A moment hierarchy for Fe₉Mn as a ring of 10

Sites 1…9 are Fe³⁺ (s = 5/2); site 10 is Mn²⁺ (s = 5/2). H = Σ J Sᵢ·Sⱼ over 10 bonds (model values, cm⁻¹):
J = 20 on 1–2, 2–3, 3–4, 4–5, 5–6, 6–7, 7–8, 8–9
J = 10 on 1–10, 9–10
It has 6.0×10⁷ states and 2 site symmetries. Enclose its ground-state energy E₀.

Bounds, including those in the coupled state's steps, are rounded outwards (lower ones down, upper ones up). Gaps and percentages come from the printed bounds.

Luttinger–Tisza. As a matrix, J + diag(μ) ⪰ 0 for μ = 30 on {1,9}, 40 on {2…8} and 20 on {10}. Then H + ½Σ μSᵢ² is a sum of squares, and E₀ ≥ −½Σ μ s(s+1) = −½(2×30×8.75 + 7×40×8.75 + 20×8.75) ≥ −1575.0. With s² instead, unentangled states have ⟨H⟩ ≥ −1125.0.

Or split H into solvable pieces and their symmetry images, and add up the minima. S(A) sums the spins on the sites A:
  20 S₂·S(1,3) ≥ −20×(5/2)×(5 + 1) = −300; likewise S₈·S(7,9)
  20 S₄·S(3,5) ≥ −20×(5/2)×(5 + 1) = −300; likewise S₆·S(5,7)
  10 S₁₀·S(1,9) ≥ −10×(5/2)×(5 + 1) = −150
So E₀ ≥ −2×300 − 2×300 − 150 = −1350. Luttinger–Tisza's optimum would make 20 S₂·S(1,3) ≈ −350, below its minimum.

From above, couple spins of sizes a and b to c (a ⊗ b → c), step by step. In a coupled state Sᵢ acts as gᵢS(A) (projection theorem), with g = 1 at first. Joining A to B adds the energy K times the product S(A)·S(B), where K = Σ J gᵢgⱼ over the bonds between them:
  Align S(2,10) to 5: g = 1/2.
  Align S(7,9) to 5: g = 1/2.
  S₁ with S(2,10), 5/2 ⊗ 5 → 5/2: product (8.75 − 8.75 − 30)/2 = −15, K = 20×(1/2) + 10×(1/2) = 15, energy −225; g scales by (8.75 − 15)/8.75 = −5/7 and 12/7.
  S(7,9) with S₈, 5 ⊗ 5/2 → 5/2: product (8.75 − 30 − 8.75)/2 = −15, K = 2×20×(1/2) = 20, energy −300; g scales by (30 − 15)/8.75 = 12/7 and −5/7.
  S(1,2,10) with S₄, 5/2 ⊗ 5/2 → 5: product (30 − 8.75 − 8.75)/2 = 6.25, K = 0, energy 0; g scales by 1/2 and 1/2.
  S(1,2,4,10) with S₃, 5 ⊗ 5/2 → 5/2: product (8.75 − 30 − 8.75)/2 = −15, K = 20×(3/7) + 20×(1/2) = 130/7, energy −1950/7; g scales by (30 − 15)/8.75 = 12/7 and −5/7.
  S(1,2,3,4,10) with S₆, 5/2 ⊗ 5/2 → 5: product (30 − 8.75 − 8.75)/2 = 6.25, K = 0, energy 0; g scales by 1/2 and 1/2.
  S(1,2,3,4,6,10) with S₅, 5 ⊗ 5/2 → 5/2: product (8.75 − 30 − 8.75)/2 = −15, K = 20×(3/7) + 20×(1/2) = 130/7, energy −1950/7; g scales by (30 − 15)/8.75 = 12/7 and −5/7.
  S(1…6,10) with S(7,8,9), 5/2 ⊗ 5/2 → 0: product (0 − 8.75 − 8.75)/2 = −8.75, K = 20×(6/7)×(6/7) + 10×(216/343)×(6/7) > 20.091, energy < −175.79.
So E₀ ≤ −225 − 300 − 2×1950/7 − 175.79 < −1257.9, with S = 0.

Matrix-product states of spin 0 keeping 10, 30 and 100 multiplets (2 s) certify E₀ ≤ −1303.5, −1304.16 and −1304.16. From below, minimize ⟨H⟩ over moments that obey ⟨O†O⟩ ≥ 0 for O in a growing span of operators, and two commutator conditions that any ground state meets. Quadratics are Sᵢ·Sⱼ, Sᵢ×Sⱼ and the symmetric traceless tensors SᵢᵃSⱼᵇ (also with i = j). Gaps are relative to the best trial energy, −1304.16:
  the identity and the 10 spins, which is Luttinger–Tisza with the best μ (25 moments, <0.1 s): E₀ ≥ −1575.0, gap 21%
  + quadratics on the 10 bonds (153 moments, <0.1 s): E₀ ≥ −1315.1, gap 0.84%
  + quadratics on 20 pairs within distance 2 (337 moments, 0.2 s): E₀ ≥ −1312.6, gap 0.65%
  + quadratics on all 45 pairs (560 moments, 1 s): E₀ ≥ −1308.2, gap 0.31%
  + ⟨[H, Sᵢ·Sⱼ×Sₖ]⟩ = 0 (560 moments, 1 s): E₀ ≥ −1307.9, gap 0.29%
  + ⟨[O†, [H, O]]⟩ ≥ 0 (560 moments, 4 s): E₀ ≥ −1306.7, gap 0.19%
  + Sᵢ(Sⱼ·Sₖ) and Sᵢ·Sⱼ×Sₖ on connected sites (1122 moments, 5 s): E₀ ≥ −1304.66, gap 0.038%
So −130.466 ≤ E₀/10 ≤ −130.416. Entanglement gains at least −1125 + 1304.16 = 179.16 cm⁻¹, and the enclosure's width, 0.5, is 0.28% of that.

The quadratics gain 266.8 in reaching −1308.2. That bound falls to −1322.6 (5% of the gain lost) without Sᵢ·Sⱼ, falls to −1487.5 (67% of the gain lost) without Sᵢ×Sⱼ and barely changes without the tensors.

Uncertified mean ⟨Sᵢ·Sⱼ⟩ in the last relaxation (trial state in brackets), for 19 of the 45 pairs:
  distance 1: −7.43 (−7.43) on 2 pairs like 1–2, −7.08 (−7.07) on 2 pairs like 1–10, −7.18 (−7.18) on 2 pairs like 2–3, −7.24 (−7.24) on 2 pairs like 3–4, −7.22 (−7.22) on 2 pairs like 4–5
  distance 2: 5.82 (5.82) on 2 pairs like 1–3, 5.38 (5.40) on 1–9
  distance 3: −5.45 (−5.47) on 2 pairs like 1–4
  distance 4: 5.07 (5.09) on 2 pairs like 1–5
  distance 5: −4.98 (−5.00) on 2 pairs like 1–6
The pieces' gap of 3.5% arises as the trial state's unrounded correlations give 20 S₂·S(1,3) ≈ −292.2 against −300, 20 S₄·S(3,5) ≈ −289 against −300 and 10 S₁₀·S(1,9) ≈ −141.4 against −150.

With ⟨H⟩ at most the trial energy, quadratics and commutators certify that in any ground state ⟨Sᵢ·Sⱼ⟩, averaged over the 2 pairs like 1–10, is in [−7.16, −6.92], below the unentangled limit −6.25. Likewise S(S+1) ≤ 0.9, so the total spin is 0. As no loop is frustrated, Lieb–Mattis agrees.